Ground-state bootstrap of a circuit of six Josephson junctions on three islands

Superconducting islands 1, 2 and 3 and the ground, 0, are joined by the junctions 1–0 (area 0.5), 1–2 (flux phase π), 1–3 (flux phase π), 2–0, 2–3 (two pairs at a time) and 3–0. A junction of the default area, 1, has capacitance C and Josephson energy 6, in units of e²/2C. H = 4nᵀc⁻¹n + V, where c is the capacitance matrix in units of C, nⱼ = −i ∂/∂φⱼ counts Cooper pairs, with no cut-off, and
  V = −3 cos φ₁ − 6 cos φ₂ − 6 cos φ₃ + 6 cos(φ₁ − φ₃) + 6 cos(φ₁ − φ₂) − 6 cos(2φ₂ − 2φ₃).
Bound the ground energy E₀ on both sides.

Bounds, including derived ones, are rounded outwards (lower ones down, upper ones up). Gaps and growth factors come from the printed numbers.

Here c = [2.5, −1, −1; −1, 3, −1; −1, −1, 3], so the charging energy is (16n₁² + 16n₁n₂ + 16n₁n₃ + 13n₂² + 14n₂n₃ + 13n₃²)/6. The ground state is invariant under (φ₁, φ₂, φ₃) → (−φ₁, −φ₂, −φ₃) and (φ₂, φ₃) → (φ₃, φ₂). For an angle θ, write i[H, θ] = 2κm with [θ, m] = i, and V′ = i[m, V]. The stationarity of m sin tθ is the recursion 2κt⟨m cos tθ m⟩ = ⟨V′ sin tθ⟩ − ½κt³⟨cos tθ⟩. For instance, at t = 1:
  θ = φ₁: κ = 8/3, m = n₁ + 0.5n₂ + 0.5n₃, V′ = 3 sin φ₁ + 3 sin φ₂ + 3 sin φ₃ − 3 sin(φ₁ − φ₃) − 3 sin(φ₁ − φ₂)
    ⟨m cos θ m⟩ = (9 − 8⟨cos φ₁⟩ − 9⟨cos φ₂⟩ − 9⟨cos φ₃⟩ − 9⟨cos 2φ₁⟩ − 9⟨cos(φ₁ + φ₂)⟩ − 9⟨cos(φ₁ + φ₃)⟩ + 9⟨cos(φ₁ − φ₃)⟩ + 9⟨cos(φ₁ − φ₂)⟩ + 9⟨cos(2φ₁ − φ₃)⟩ + 9⟨cos(2φ₁ − φ₂)⟩)/32
  θ = φ₁ − φ₃: κ = 13/6, m = (8n₁ + n₂ − 5n₃)/13, V′ = (24 sin φ₁ + 6 sin φ₂ − 30 sin φ₃ − 78 sin(φ₁ − φ₃) − 42 sin(φ₁ − φ₂) + 72 sin(2φ₂ − 2φ₃))/13
    ⟨m cos θ m⟩ = (−468 + 180⟨cos φ₁⟩ + 144⟨cos φ₃⟩ − 169⟨cos(φ₁ − φ₃)⟩ − 252⟨cos(φ₂ − φ₃)⟩ − 144⟨cos(2φ₁ − φ₃)⟩ − 36⟨cos(φ₁ + φ₂ − φ₃)⟩ − 180⟨cos(φ₁ − 2φ₃)⟩ + 36⟨cos(φ₁ − φ₂ − φ₃)⟩ + 468⟨cos(2φ₁ − 2φ₃)⟩ + 252⟨cos(2φ₁ − φ₂ − φ₃)⟩ + 432⟨cos(φ₁ − 2φ₂ + φ₃)⟩ − 432⟨cos(φ₁ + 2φ₂ − 3φ₃)⟩)/676

For a real periodic F, H is the local energy ε = (H exp F)/exp F plus a positive form in the operators ∂ⱼ − ∂ⱼF. Take
  F = 0.1 cos φ₁ + 0.8 cos φ₂ + 0.8 cos φ₃ − 0.8 cos(φ₁ − φ₃) − 0.8 cos(φ₁ − φ₂) + 0.4 cos(2φ₂ − 2φ₃)
  ∂₁F = −0.1 sin φ₁ + 0.8 sin(φ₁ − φ₃) + 0.8 sin(φ₁ − φ₂)
  ∂₂F = −0.8 sin φ₂ − 0.8 sin(φ₁ − φ₂) − 0.8 sin(2φ₂ − 2φ₃)
  ∂₃F = −0.8 sin φ₃ − 0.8 sin(φ₁ − φ₃) + 0.8 sin(2φ₂ − 2φ₃)
  ε = (−257 − 125 cos φ₁ − 312 cos φ₂ − 312 cos φ₃ + cos 2φ₁ + 8 cos(φ₁ + φ₂) + 8 cos(φ₁ + φ₃) + 312 cos(φ₁ − φ₃) + 312 cos(φ₁ − φ₂) + 52 cos 2φ₂ + 56 cos(φ₂ + φ₃) − 112 cos(φ₂ − φ₃) + 52 cos 2φ₃ − 8 cos(2φ₁ − φ₃) − 8 cos(2φ₁ − φ₂) − 8 cos(φ₁ + φ₂ − φ₃) − 40 cos(φ₁ − 2φ₃) − 8 cos(φ₁ − φ₂ + φ₃) + 16 cos(φ₁ − φ₂ − φ₃) − 40 cos(φ₁ − 2φ₂) − 48 cos(2φ₂ − φ₃) − 48 cos(φ₂ − 2φ₃) + 52 cos(2φ₁ − 2φ₃) + 56 cos(2φ₁ − φ₂ − φ₃) + 52 cos(2φ₁ − 2φ₂) + 48 cos(φ₁ + φ₂ − 2φ₃) + 48 cos(φ₁ − 2φ₂ + φ₃) − 210 cos(2φ₂ − 2φ₃) + 48 cos(3φ₂ − 2φ₃) + 48 cos(2φ₂ − 3φ₃) − 48 cos(φ₁ + 2φ₂ − 3φ₃) − 48 cos(φ₁ − 3φ₂ + 2φ₃) + 48 cos(4φ₂ − 4φ₃))/75
A sum of squares proves ε ≥ −17.9, so E₀ ≥ −17.9.

At level L, an operator O combines products of up to L of V's exponentials, and of up to L − 1 with one nⱼ. Every state has ⟨O†O⟩ ≥ 0, and the ground state is stationary and has ⟨O†[H, O]⟩ ≥ 0 too. The least and greatest ⟨H⟩ that they allow bound E₀, by exactly checked semidefinite duals. The gap is from the lower bound to the best trial energy, relative to the zero-point energy, E₀ − min V ≈ 10.3.

L | operators | lower, from ⟨O†O⟩ alone | lower | upper | gap | seconds
1 | 16 | −17.89 | −17.63 | none | 0.087 | 0.2
2 | 108 | −16.749 | −16.7359 | −2.59 | 4.1×10⁻⁴ | 11

Trial states give E₀ ≤ −13.07 (a product state) and E₀ ≤ −16.7317 (all |nⱼ| ≤ 9). With constraints left out at level 2:

restriction | lower | distance from the best trial energy grows by
no new operator uses φ₁ | −16.7371 | ×1.3
no new operator uses 2φ₂ − 2φ₃ | −16.7374 | ×1.4
no new operator uses φ₂ or φ₃ | −16.756 | ×5.8

The constraints bound other means too. The last two columns are uncertified.

mean of | certified at level 2, with ⟨H⟩ ≤ the trial energy | an optimum of ⟨O†O⟩ ≥ 0 at level 1 | product state
cos φ₁ | [−0.7079, −0.7057] | −0.69 | −0.79
cos(φ₁ − φ₂) | [−0.8241, −0.8225] | −0.82 | −0.70
cos φ₂ | [0.8225, 0.8241] | 0.82 | 0.89
cos(2φ₂ − 2φ₃) | [0.6412, 0.6425] | 0.67 | 0.38

The mean of −3 cos φ₁ is provably positive, so that term is frustrated. O = −0.6 sin φ₁ + sin φ₂ + sin φ₃ − sin(φ₁ − φ₃) − sin(φ₁ − φ₂) has zero mean, ⟨O[H, O]⟩ ≤ 12.378 and ⟨O²⟩ ≥ 3.024, so E₁ − E₀ ≤ 4.094 (diagonalization gives 3.850). The harmonic approximation min V + ½Σω, with min V ≈ −27 and ω ≈ 4, 6.93, 10.95, gives −16.06, which is provably too high.